Hydrogen in a spherical cavity with a harmonic potential: Temple and Lehmann bounds

In atomic units, H = −½∇² − 1/r + 0.00125r² acts in the 3D continuum region r < 5, with ψ = 0 at r = 5. Enclose E, the lowest level with ℓ = 0. Levels are counted within that sector.

Bounds, including intermediate ones, are rounded outwards (lower ones down, upper ones up). Gaps and percentages come from the printed numbers.

If E < ρ ≤ E₂, the second level, then (H − E)(H − ρ) ≥ 0. That gives Temple's E ≥ ⟨H⟩ − variance/(ρ − ⟨H⟩) whenever ⟨H⟩ < ρ. The term 0.00125r² is at least 0. Removing the wall at r = 5 lowers every level, to the Coulomb level n = 2, so E₂ ≥ −1²/(2·2²) = −0.1250. A share 0.8 of the kinetic energy holds −1/r above its level n = 1, −0.5/0.8. The other 0.2 sees the empty cavity, whose second level exceeds 0.7895, so E₂ ≥ 0.2·0.7895 − 0.5/0.8 = −0.4671. The tangent 1/r ≤ (1/8)/r² + 2 turns the empty cavity's Bessel order 1/2 into 0. That function's second positive zero exceeds 5.52, so E₂ ≥ 5.52²/50 − 2 ≥ −1.391. Rounding down, take ρ = −0.13.

Put r = 5x and write the radial function as f(x). On 0 < x < 1,
  Hf = [−16x f″ − 32f′ − (160 − 25x³)f]/(800x).
The measure is x² dx, and f needs f(1) = 0. The first four basis functions are
  f₁ = 1 − x,  Hf₁ = −(4/25)/x + 1/5 + (1/32)x² − (1/32)x³
  f₂ = x − x²,  Hf₂ = −(1/25)/x − 2/25 + (1/5)x + (1/32)x³ − (1/32)x⁴
  f₃ = x² − x³,  Hf₃ = −3/25 + (1/25)x + (1/5)x² + (1/32)x⁴ − (1/32)x⁵
  f₄ = x³ − x⁴,  Hf₄ = −(6/25)x + (1/5)x² + (1/5)x³ + (1/32)x⁵ − (1/32)x⁶
i, j | ⟨fᵢ, fⱼ⟩ | ⟨fᵢ, Hfⱼ⟩ | ⟨Hfᵢ, Hfⱼ⟩
1, 1 | 1/30 | −163/16800 | 1105393/161280000
1, 2 | 1/60 | −141/44800 | 899243/322560000
2, 2 | 1/105 | −547/1008000 | 102821/63360000
1, 3 | 1/105 | −1219/1008000 | 655331/443520000
2, 3 | 1/168 | 367/2016000 | 485053/354816000
3, 3 | 1/252 | 1627/2772000 | ≈0.00154177311
1, 4 | 1/168 | −977/2016000 | 275111/253440000
2, 4 | 1/252 | 157/396000 | ≈0.00135014612
3, 4 | 1/360 | 1513/2217600 | ≈0.00171209018
4, 4 | 1/495 | 3607/4804800 | 5259491/2620800000

Alone, f₁ has ⟨H⟩ = −163/560 ≈ −0.291 and variance 0.1209. Subtracting 0.1209/0.161 ≈ 0.751 gives E ≥ −1.042.
The 2×2 secular equation ε² + 0.140655ε − 0.116942 ≈ 0 has roots −0.41945 and 0.27880 (rounded up), so E ≤ −0.41945. Lehmann's vector, which maximizes the Temple bound, is near
  f = 2f₁ − f₂ = 2 − 3x + x²,
  Hf = −(7/25)/x + 12/25 − (1/5)x + (1/16)x² − (3/32)x³ + (1/32)x⁴,
with ⟨H⟩ = −26977/76800 ≈ −0.351 and variance 0.1114. Subtracting 0.1114/0.221 ≈ 0.504 gives E ≥ −0.855.
The 3×3 secular equation ε³ − 1.01030ε² − 0.505660ε + 0.0990435 ≈ 0 has roots −0.47860, 0.15516 and 1.3338 (rounded up), so E ≤ −0.47860. Lehmann's vector is near
  f = 4f₁ − 8f₂ + 5f₃ = 4 − 12x + 13x² − 5x³,
  Hf = −(8/25)/x + 21/25 − (7/5)x + (9/8)x² − (3/8)x³ + (13/32)x⁴ − (5/32)x⁵,
with ⟨H⟩ ≈ −0.459 and variance 0.08092. Subtracting 0.08092/0.329 ≈ 0.246 gives E ≥ −0.705.
The 4×4 secular equation ε⁴ − 3.88152ε³ + 1.94110ε² + 1.48506ε − 0.258216 ≈ 0 has roots −0.49149, 0.15241, 1.1073 and 3.1135 (rounded up), so E ≤ −0.49149. Lehmann's vector is near
  f = 10f₁ − 33f₂ + 42f₃ − 18f₄ = 10 − 43x + 75x² − 60x³ + 18x⁴,
  Hf = −(7/25)/x − 2/5 − (3/5)x + (409/80)x² − (791/160)x³ + (75/32)x⁴ − (15/8)x⁵ + (9/16)x⁶,
with ⟨H⟩ ≈ −0.4852 and variance 0.01918. Subtracting 0.01918/0.3552 ≈ 0.0540 gives E ≥ −0.5392.

More polynomials close the gap, which is given relative to Δ = E₂ − E ≈ 0.645:
functions | Ritz upper | Temple with Ritz's vector | Lehmann lower | gap/Δ | seconds
1 | −0.29 | −1.05 | −1.05 | 1.2 | 0.002
2 | −0.41 | −0.96 | −0.83 | 0.65 | 0.002
3 | −0.47 | −0.72 | −0.70 | 0.36 | 0.003
4 | −0.491 | −0.544 | −0.534 | 0.067 | 0.004
6 | −0.49307 | −0.49348 | −0.49328 | 3.3e-4 | 0.008
8 | −0.49308077 | −0.49308146 | −0.49308105 | 4.3e-7 | 0.01
11 | −0.4930807813654 | −0.4930807813731 | −0.4930807813679 | 3.9e-12 | 0.04

The lower bound that each floor gives, with four functions (the last is min Hψ/ψ for a polynomial with one node):
floor | ρ | Lehmann
free atom | −0.125 | −0.5332
shared kinetic energy | −0.4671 | −1.1667
inverse-square tangent | −1.391 | no bound
local energy | 0.152 | −0.5022
At ρ = −0.13, raising the lower bound from −0.534 to −0.4930807813679 closes 95.2% of the 4-function gap.

Local-energy bounds on the lowest level at four values of ℓ:
ℓ | lower | upper
0 | −0.49309 | −0.49308
1 | 0.01720 | 0.01721
2 | 0.34178 | 0.34179
3 | 0.68404 | 0.68405
So E lies below every level of ℓ = 1, 2 and 3.